A particle in a polyiamond of 32 triangles

·· ▼A ▲B ▼C ▲D ▼E ▲F ▼G ··
▼H ▲I ▼J ▲K ▼L ▲M ▼N ▲O ▼P
▲Q ▼R ▲S ▼T ▲U ▼V ▲W ·· ··
▼X ·· ▼Y ▲Z ▼a ▲b ▼c ·· ··
·· ·· ·· ▼d ▲e ▼f ·· ·· ··

These equilateral triangles of side 1 are joined along their common edges. Bound the lowest eigenvalue λ₁ of the continuum −∇² with hard walls. Then enclose the next levels.

Bounds are rounded outwards (lower ones down, upper ones up), and the tabulated levels μ are rounded down. Gaps and ratios come from the printed bounds.

The area is 8√3, so Faber–Krahn gives λ₁ ≥ 1.311. Along the three lattice directions, chord lengths ℓ are at most (5, 5, 4) in J, K, M and U; (5, 4, 4) in B, I, L, T and V; (4, 4, 4) in C, D, R and S. Each chord costs at least π²/ℓ², |∇ψ|² is 2/3 of the three squared derivatives' sum, and no triangle, listed or not, has a smaller Σ1/ℓ² than the first, so λ₁ ≥ (2π²/3)(1/25 + 1/25 + 1/16) ≥ 0.9376.

Crouzeix–Raviart functions are linear on each triangle and match only at edge midpoints. Their lowest level μ obeys μu = 16u − 4s, where s sums u over the other edges of an edge's two triangles. By Collatz–Wielandt, the largest s/u for any positive u on the 38 inner edges bounds μ from below:

edge | u | s | s/u ≤
AB | 23 | 31 + 52 = 83 | 3.609
BC | 31 | 23 + 52 + 35 = 110 | 3.549
BJ | 52 | 23 + 31 + 57 + 77 = 188 | 3.616
CD | 35 | 31 + 33 + 62 = 126 | 3.600
DE | 33 | 35 + 62 + 23 = 120 | 3.637
DL | 62 | 35 + 33 + 83 + 74 = 225 | 3.630
EF | 23 | 33 + 16 + 34 = 83 | 3.609
FG | 16 | 23 + 34 = 57 | 3.563
FN | 34 | 23 + 16 + 56 + 27 = 122 | 3.589
HI | 29 | 57 + 48 = 105 | 3.621
IJ | 57 | 52 + 29 + 48 + 77 = 206 | 3.615
IR | 48 | 29 + 57 + 31 + 55 = 172 | 3.584
JK | 77 | 52 + 57 + 83 + 88 = 280 | 3.637
KL | 83 | 62 + 77 + 88 + 74 = 301 | 3.627
KT | 88 | 77 + 83 + 75 + 84 = 319 | 3.625
LM | 74 | 62 + 83 + 56 + 68 = 269 | 3.636
MN | 56 | 34 + 74 + 68 + 27 = 203 | 3.625
MV | 68 | 74 + 56 + 73 + 44 = 247 | 3.633
NO | 27 | 34 + 56 + 8 = 98 | 3.630
OP | 8 | 27 | 3.375
QR | 31 | 48 + 9 + 55 = 112 | 3.613
QX | 9 | 31 | 3.445
RS | 55 | 48 + 31 + 75 + 45 = 199 | 3.619
ST | 75 | 88 + 55 + 45 + 84 = 272 | 3.627
SY | 45 | 55 + 75 + 33 = 163 | 3.623
TU | 84 | 88 + 75 + 73 + 69 = 305 | 3.631
UV | 73 | 68 + 84 + 69 + 44 = 265 | 3.631
Ua | 69 | 84 + 73 + 48 + 45 = 250 | 3.624
VW | 44 | 68 + 73 + 19 = 160 | 3.637
Wc | 19 | 44 + 24 = 68 | 3.579
YZ | 33 | 45 + 48 + 26 = 119 | 3.607
Za | 48 | 69 + 33 + 26 + 45 = 173 | 3.605
Zd | 26 | 33 + 48 + 10 = 91 | 3.500
ab | 45 | 69 + 48 + 24 + 22 = 163 | 3.623
bc | 24 | 19 + 45 + 22 = 86 | 3.584
bf | 22 | 45 + 24 + 9 = 78 | 3.546
de | 10 | 26 + 9 = 35 | 3.500
ef | 9 | 22 + 10 = 32 | 3.556

So μ ≥ 16 − 4×40/11 = 16/11, from DE, JK and VW. Liu's bound 1/λ₁ ≤ 1/μ + (0.1893h)² allows for what such functions miss on triangles of side h. With h = 1 it gives λ₁ ≥ 1.382. From above, take a continuous piecewise linear ψ with these values on the lattice with h = 1/2, where dots lie on the wall:

     ·   ·   ·   ·   ·   ·   ·   ·   ·
       ·   3   6   7   6   4   2   ·
 ·   ·   ·   9  13  13  10   5   ·   ·   ·
   ·   3   9  15  18  15   9   3   0   ·
     ·   7  14  19  19  13   ·   ·   ·
   ·   3   9  16  19  16   9   ·
 ·   1   ·   9  15  16  12   5   ·
   ·   ·   ·   8  12  11   6   ·
     ·       ·   6   7   5   ·
               ·   3   3   ·
                 ·   ·   ·

With Σψ² = 5053 and Σψψ′ = 13437 over neighbouring pairs, λ₁ ≤ 32(15159 − 13437)/(15159 + 13437) ≤ 1.927. On finer meshes, the same two methods give:

h | edges | μ | lower | upper | gap/upper | time
1/2 | 172 | 1.669 | 1.644 | 1.918 | 14% | 10 ms
1/4 | 728 | 1.731 | 1.724 | 1.826 | 5.6% | 30 ms
1/8 | 2992 | 1.756 | 1.754 | 1.795 | 2.3% | 70 ms
1/16 | 12128 | 1.76646 | 1.766 | 1.783 | 0.95% | 1.2 s (also bounding λ₂ to λ₉)

The finest mesh also proves λ₂ ≥ ρ = 3.68. For a normalized trial state u of energy Λ < ρ and a field σ with div σ = −Λu, let η² = ∫|σ − ∇u|². Lehmann–Goerisch gives 1/λ₁ ≤ 1/Λ + ρη²/(Λ²(ρ − Λ)).

degree | triangles | η² | lower | upper Λ | gap/upper | time
2 | 128 | 0.030 | 1.738 | 1.795 | 3.2% | 20 ms
4 | 128 | 0.0079 | 1.763 | 1.779 | 0.90% | 30 ms
2 | 244, graded | 0.0040 | 1.7698 | 1.7776 | 0.44% | 30 ms
4 | 360, graded | 3.7×10⁻⁵ | 1.774011 | 1.774083 | 0.0041% | 80 ms

With λ₆ ≥ 8.59 and five trial states of degree 4, the matrix form of the same bound gives:

level | Liu, h = 1/16 | lower | upper | upper over λ₁'s
2 | 3.681 | 3.68829 | 3.68838 | 2.08
3 | 4.653 | 4.68527 | 4.68592 | 2.64
4 | 6.660 | 6.68075 | 6.68132 | 3.77
5 | 7.334 | 7.3678 | 7.3696 | 4.15